Replacing the long-range repulsion in an acyclic C₁₂H₁₄ non-Kekulé diradical by a short-range lower bound

The molecule is C₁₂H₁₄, with the SMILES [CH2]C(=C)C(=C)C(=C)C(=C)C([CH2])=C. Its 12 carbons, numbered in that order, have one π orbital each, and the 11 bonds are 1–2–3, 4–5, 6–7, 8–9, 10–11, 2–4, 4–6, 6–8, 8–10 and 10–12. The Hamiltonian is H = −t Σ hᵢⱼ + U Σ nᵢ↑nᵢ↓ + Σ Vᵢⱼ(nᵢ − 1)(nⱼ − 1), where hᵢⱼ = Σσ (c†ᵢσ cⱼσ + h.c.) hops along a bond. Here t = 2.4 eV and U = 11.26 eV. The geometry is idealized as flat, with bonds of 1.4 Å and 120° angles; 1–2–4–6, 2–4–6–8, 4–6–8–10 and 6–8–10–11 are trans. The last sum has each pair of atoms once. At r Å apart, Vᵢⱼ is Ohno's form U/√(1 + (Ur/14.4)²) rounded to 0.01 eV, which at the shortest distances gives 7.59 eV at 1.40 Å, 5.25 eV at 2.425 Å and 4.68 eV at 2.80 Å.

E₀ is the lowest energy of this finite Pariser–Parr–Pople model with 12 π electrons. How much of the repulsion can a short-range model keep, while staying below it as an operator?

Bounds are rounded outwards (lower ones down, upper ones up), and the uniform repulsion W is rounded down. Errors come from the printed numbers.

Up to one-body terms the repulsion is ½Σᵢⱼ Vᵢⱼnᵢnⱼ, with Vᵢᵢ = U. Some of its rows are:
atom 1: 11.26, 7.59, 5.25, 5.25, 4.68, 3.67, 3.28, 2.87, 2.77, 2.31, 1.95, 2.20
atom 2: 7.59, 11.26, 7.59, 7.59, 5.25, 5.25, 4.68, 3.67, 3.28, 2.87, 2.31, 2.77
atom 3: 5.25, 7.59, 11.26, 5.25, 3.67, 4.68, 5.25, 3.28, 2.77, 2.77, 2.20, 2.87
atom 4: 5.25, 7.59, 5.25, 11.26, 7.59, 7.59, 5.25, 5.25, 4.68, 3.67, 2.87, 3.28
atom 5: 4.68, 5.25, 3.67, 7.59, 11.26, 5.25, 3.67, 4.68, 5.25, 3.28, 2.77, 2.77
atom 6: 3.67, 5.25, 4.68, 7.59, 5.25, 11.26, 7.59, 7.59, 5.25, 5.25, 3.67, 4.68

Put xᵢ = nᵢ − 1, so that Σxᵢ = 0; all eigenvalues below are on such neutral vectors. If V − W is positive semidefinite on them, dropping ½x·(V − W)x can only lower the energy. This is Onsager's argument, and it leaves the repulsion W and a one-body potential. The simpler model's ground state, tried in the full H, also gives an upper bound. A uniform on-site W can be as large as V's least eigenvalue, 1.695 eV, whose charge pattern is (0.09, −0.31, 0.08, 0.47, −0.15, −0.52, 0.16, 0.47, −0.15, −0.31, 0.09, 0.08). With W = 1.69 eV, the dropped term's mean in H's numerical ground state is spread over V's eigenvectors as follows.

eigenvalue v | ⟨x²⟩ along it | ½(v − 1.69)⟨x²⟩
1.695 | 0.6360 | 0.002
1.999 | 0.6327 | 0.098
2.620 | 0.5834 | 0.271
3.419 | 0.5319 | 0.460
4.636 | 0.3965 | 0.584
5.164 | 0.3201 | 0.556
5.633 | 0.2433 | 0.480
6.805 | 0.1362 | 0.348
9.905 | 0.1449 | 0.595
11.141 | 0.1161 | 0.549
20.255 | 0.0228 | 0.212

A small semidefinite program then chooses, for each of three ranges, a W that is positive semidefinite on neutral vectors and makes that mean nearly least, and V − W ⪰ 0 is checked exactly after rounding. The table has one entry of each symmetry class where some W isn't 0.

atom or pair | V | W on-site | W up to one bond | W up to two bonds
1 | 11.26 | 4.53 | 5.93 | 6.64
2 | 11.26 | 0.64 | 4.33 | 5.80
3 | 11.26 | 4.91 | 4.08 | 6.52
4 | 11.26 | 1.40 | 4.11 | 5.96
5 | 11.26 | 3.45 | 4.36 | 4.58
6 | 11.26 | 1.72 | 3.09 | 5.36
7 | 11.26 | 2.78 | 4.27 | 3.32
1–2 | 7.59 | 0 | 1.74 | 2.84
2–3 | 7.59 | 0 | 1.24 | 2.82
2–4 | 7.59 | 0 | 1.26 | 2.85
4–5 | 7.59 | 0 | 1.32 | 1.90
4–6 | 7.59 | 0 | 0.99 | 2.74
6–7 | 7.59 | 0 | 0.91 | 1.13
1–3 | 5.25 | 0 | 0 | 1.50
1–4 | 5.25 | 0 | 0 | 1.05
2–5 | 5.25 | 0 | 0 | 0.35
2–6 | 5.25 | 0 | 0 | 0.56
3–4 | 5.25 | 0 | 0 | 1.43
4–7 | 5.25 | 0 | 0 | 0.82
4–8 | 5.25 | 0 | 0 | 0.69
5–6 | 5.25 | 0 | 0 | 0.68

Each interacting model's energy is certified by Barta's inequality in Lieb's cone of spin-reflection-positive states, in about 14 s. The best determinant found, with Sᶻ = 1, gives −21.064 eV, which is 1.521 eV above the last row's upper bound. Errors are measured from that bound, as shares of this correlation energy.

W | largest eigenvalue of V − W | dropped term's mean in H's state | Σ⟨nᵢ↑nᵢ↓⟩ in the simpler model | E₀ ≥ | E₀ ≤ | lower bound's error
none (Hartree) | 20.26 | 7.334 | degenerate | −31.894 | – | 612%
uniform on-site | 18.57 | 4.155 | 2.38 | −27.559 | −21.513 | 327%
on-site | 17.62 | 2.629 | 2.12 | −25.590 | −22.112 | 198%
up to one bond | 13.17 | 1.456 | 2.05 | −24.200 | −22.384 | 106%
up to two bonds | 8.12 | 0.919 | 1.99 | −23.608 | −22.450 | 67%
all of V | 0.00 | 0.000 | 1.88 | −22.586 | −22.585 | –

Cutting V off in the fluctuations x, while keeping the one-body potential, isn't safe. Taking U alone or U and the bonds' Vᵢⱼ as W leaves least eigenvalues of −9.57 and −11.88 eV in V − W, and gives energies of about −13.063 and −24.953 eV, the first of which is above E₀.